An electron around a charged core in a spherical shell with a Robin wall: local-energy bounds

In effective atomic units, H = −½∇² − 1/r acts in the 3D continuum region 2 < r < 4, with ∂ψ/∂r = 2ψ at r = 2 and ψ = 0 at r = 4. Bound E, the lowest level with ℓ = 0, from both sides. Levels are counted within that sector.

Bounds, including intermediate ones, are rounded outwards (lower ones down, upper ones up). Gaps and shortfalls come from the printed numbers.

Since −1/r ≥ −0.5, and the lowest level without it is at least 0.8802, E ≥ 0.3802.

Put r = 2 + 2x and write the radial function as f(x)/r. On 0 < x < 1,
  Hf = [−(1 + x)f″ − 4f]/(8 + 8x).
The boundary conditions are f′(0) = 5f(0) and f(1) = 0. If f > 0 inside, E lies between the extremes of the local energy e = Hf/f (Barta). For e to stay finite, f needs f″(1) = 0.

For f = a₀ + a₁x + a₂x² + a₃x³ that means 5a₀ − a₁ = 0, a₀ + a₁ + a₂ + a₃ = 0 and a₂ + 3a₃ = 0, so f = 1 + 5x − 9x² + 3x³ = (1 − x)(1 + 6x − 3x²). Then e = (7 − 3x + 6x²)/(4 + 28x + 12x² − 12x³), which is least near x = 0.83 and greatest at x = 0, so 0.30 ≤ E ≤ 1.75.

Degree 5 allows:
  f = (1 − x)(4 + 24x + 8x² − 20x³ + 5x⁴) = 4 + 20x − 16x² − 28x³ + 25x⁴ − 5x⁵,
  f′ = 20 − 32x − 84x² + 100x³ − 25x⁴,
  f″ = −32 − 168x + 300x² − 100x³,
  (8 + 8x)·Hf = 16 + 120x − 68x² − 88x³ + 20x⁵,
  e = (4 + 34x + 17x² − 5x³ − 5x⁴)/(8 + 56x + 64x² − 24x³ − 30x⁴ + 10x⁵).
Expand both polynomials in x^j(1 − x)^(5 − j):
j | numerator | denominator | ratio
0 | 4 | 8 | 0.5000
1 | 54 | 96 | 0.5625
2 | 193 | 368 | 0.5245
3 | 290 | 584 | 0.4966
4 | 192 | 378 | 0.5079
5 | 45 | 84 | 0.5357
The denominators are positive, so f has no other zero and e is a weighted mean of the ratios. Rows 3 and 1, rounded outwards, prove 0.4965 ≤ E ≤ 0.5625. Subdivision sharpens that to 0.5000 ≤ E ≤ 0.5358, with e least at x = 0.

Degree 8 does better:
  f = (1 − x)(182 + 1092x + 350x² − 766x³ − 20x⁴ + 149x⁵ − 23x⁶ − 3x⁷) = 182 + 910x − 742x² − 1116x³ + 746x⁴ + 169x⁵ − 172x⁶ + 20x⁷ + 3x⁸,
  f′ = 910 − 1484x − 3348x² + 2984x³ + 845x⁴ − 1032x⁵ + 140x⁶ + 24x⁷,
  f″ = −1484 − 6696x + 8952x² + 3380x³ − 5160x⁴ + 840x⁵ + 168x⁶,
  (8 + 8x)·Hf = 756 + 4540x + 712x² − 7868x³ − 1204x⁴ + 3644x⁵ − 320x⁶ − 248x⁷ − 12x⁸,
  e = (189 + 1324x + 1502x² − 465x³ − 766x⁴ + 145x⁵ + 65x⁶ + 3x⁷)/(364 + 2548x + 2884x² − 832x³ − 1572x⁴ + 258x⁵ + 252x⁶ − 52x⁷ − 6x⁸).
Expand both polynomials in x^j(1 − x)^(8 − j):
j | numerator | denominator | ratio
0 | 189 | 364 | 0.519231
1 | 2836 | 5460 | 0.519414
2 | 16062 | 30912 | 0.519604
3 | 46935 | 90364 | 0.519399
4 | 79009 | 152188 | 0.519154
5 | 79395 | 152894 | 0.519281
6 | 46880 | 90234 | 0.519538
7 | 14971 | 28830 | 0.519285
8 | 1997 | 3844 | 0.519511
Rows 4 and 2, rounded outwards, prove 0.519153 ≤ E ≤ 0.519605. Subdivision sharpens that to 0.519230 ≤ E ≤ 0.519511, with e least at x = 0.

The next level in the sector is Δ ≈ 2.84 higher. Polynomials fitted to flatten e about a numerical solution's energy, checked exactly, give:
degree | lower | upper | gap/Δ | seconds
5 | 0.504 | 0.536 | 0.011 | 0.007
7 | 0.51928 | 0.51946 | 6.3e-5 | 0.01
9 | 0.5193687 | 0.5193699 | 4.2e-7 | 0.01

At E ≈ 0.5194 the eigenfunction's series begins 1 + 5x − 4.08x² − 6.13x³ + 4.10x⁴ + 0.884x⁵, and f/182 begins 1 + 5x − 4.08x² − 6.13x³ + 4.10x⁴ + 0.929x⁵. The printed f of degree 8 has ⟨r⟩ ≈ 2.823, against 2.823 for the eigenfunction (both uncertified). Its bounds are 9.9e-5 Δ apart, while its mean energy agrees with E to 1e-8 Δ. The comparison bound falls short of the best upper bound by 0.049 Δ (potential's minimum).

Local-energy bounds on the same level with ∂ψ/∂r = −σψ at r = 4:
σ | lower | upper
0 | −0.2087 | −0.2086
0.2 | −0.1165 | −0.1164
2 | 0.2531 | 0.2532
∞ (ψ = 0) | 0.5193 | 0.5194
The level crosses zero between σ = 0.2 and 2.